Band bottom of a simple cubic array of quantum dots with space group Pm3̄m

A particle in the infinite continuum has H = −∇²/(4π²) + V. The cell is spanned by perpendicular vectors of length 1. With centres in fractional coordinates, V = −0.6 in balls of radius 0.27 centred at (0, 1/2, 1/2), (1/2, 0, 1/2) and (1/2, 1/2, 0); and V = 0 elsewhere. Bound its least energy E₀.

Bounds are rounded outwards (lower ones down, upper ones up), and each term in a sum's upper bound is rounded up. Percentage widths come from the printed numbers.

The balls fill f = 3×(4π/3)×0.27³ ≈ 0.247344 of the cell. So ⟨V⟩ ≈ −0.148406, its variance is σ² ≈ 0.06702, and −0.6 ≤ E₀ ≤ −0.1484. Wave vectors are listed in the reciprocal basis, so exp(2πi G·r) is periodic for integers G = (h, j, l), and |G|² = h² + j² + l². The ground state is periodic, and every wave but the constant has kinetic energy t = |G|² ≥ 1. Temple's bound is ⟨V⟩ − σ²/(1 − 0.6 − ⟨V⟩) ≥ −0.271. Capping all those t at 1 lowers H to 1 + V minus the projector on the constant. So E is a lower bound if 1 + V − E is positive, with harmonic mean at least 1. At E = −0.2341 that mean is 1/(0.247344/0.6341 + 0.752656/1.2341) ≈ 1.00005.

The Fourier coefficients are V(G) = V f F S, where F = 3(sin x − x cos x)/x³ at x = 2π|G| × radius, and S is the mean of exp(−2πi G·r) over the centres. Let w sum |V(G)|² over a set of equivalent G, so that by Parseval the w total σ². Off the constant, H ≥ t − 0.6, so by the Schur complement any E below 0.4 with Σ w/(t − 0.6 − E) ≤ ⟨V⟩ − E is a lower bound. Try E = −0.1809, with F and w calculated from unrounded values:

G | count | t | x | F | S | w | w/(t − 0.4191) ≤
(1, 0, 0) | 6 | 1 | 1.70 | 0.740 | −0.333 | 0.0080460 | 0.01386
(1, 1, 0) | 12 | 2 | 2.40 | 0.531 | −0.333 | 0.0082771 | 0.00524
(1, 1, 1) | 8 | 3 | 2.94 | 0.364 | 1 | 0.023369 | 0.00906
(2, 0, 0) | 6 | 4 | 3.39 | 0.233 | 1 | 0.0071933 | 0.00201
(2, 1, 0) | 24 | 5 | 3.79 | 0.132 | −0.333 | 0.001030 | 0.00023
(2, 1, 1) | 24 | 6 | 4.16 | 0.056 | −0.333 | 0.0001864 | 0.00004
(2, 2, 0) | 12 | 8 | 4.80 | −0.038 | 1 | 0.0003864 | 0.00006
(3, 0, 0) | 6 | 9 | 5.09 | −0.064 | −0.333 | 5.98×10⁻⁵ | 0.00001
(2, 2, 1) | 24 | 9 | 5.09 | −0.064 | −0.333 | 0.0002390 | 0.00003

The remaining 0.01823, or 27% of σ², has t ≥ 10 and adds at most 0.00191. The total, 0.03245, is under ⟨V⟩ − E ≥ 0.03249, so E₀ ≥ −0.1809, which beats −0.2341.

In real space, cut out a ball of radius 0.353 around each dot, with a free (Neumann) wall, which can only lower the energy. These don't overlap, and H ≥ 0 between them. At E = −0.2831 the radial solution sin(qr)/r has q ≈ 3.537, no node, and u′/u ≈ −1.201 at r = 0.27. The outer solution, with decay rate 3.343 and no slope at the wall, has the lower value −1.202 there. Joined, they make a positive u with Hu ≥ Eu, so E₀ ≥ −0.2831, which is no better than −0.1809.

Now keep all waves below t = Λ, and write [g] for a function's matrix in them. Schur's bound subtracts ([V²] − [V]²)/(Λ − 0.6 − E) from [V]. Capping the kinetic energy at Λ replaces [V] by [1/(Λ + V − E)]⁻¹ − Λ + E, since a positive g is at least [1/g]⁻¹. Either way, E is a lower bound if t plus that matrix has no eigenvalue below E.

waves | Λ | Ritz (upper) | Schur | capped | width/(⟨V⟩ − E₀) | time
1 | 1 | −0.148 | −0.252 | −0.235 | 351% | 3 ms
19 | 3 | −0.160 | −0.183 | −0.181 | 85% | 4 ms
57 | 6 | −0.1722 | −0.1761 | −0.1760 | 15% | 7 ms
147 | 11 | −0.1724 | −0.1744 | −0.1743 | 7.7% | 29 ms
389 | 21 | −0.17309 | −0.17369 | −0.17368 | 2.4% | 0.2 s
1021 | 40 | −0.17320 | −0.17343 | −0.17343 | 0.93% | 2.1 s

So −0.17343 ≤ E₀ ≤ −0.17320. The table's percentages take ⟨V⟩ − E₀ as 0.024794. From 147 waves on, the width falls about as Λ^−1.6. The Ritz state has kinetic energy 0.027, and 33% of its weight in the balls, which fill 25%.

Second-order perturbation theory has Σw/t ≈ 0.008046 + 0.004139 + 0.007790 + 0.001798 + 0.000206 + 0.000031 + 0.000048 + 0.000007 + 0.000027, plus at most 0.00183. Its energy, in [−0.1724, −0.1704], is provably too high.

At other strengths:

V scaled by | ⟨V⟩ | capped, one wave | E₀ from 389 waves
−1 | 0.1484 | 0.0988 | [0.12729, 0.12775]
0.25 | −0.0371 | −0.0417 | [−0.03859, −0.03855]
1 | −0.1484 | −0.2341 | [−0.17368, −0.17309]
4 | −0.5936 | −1.7410 | [−1.0527, −1.0426]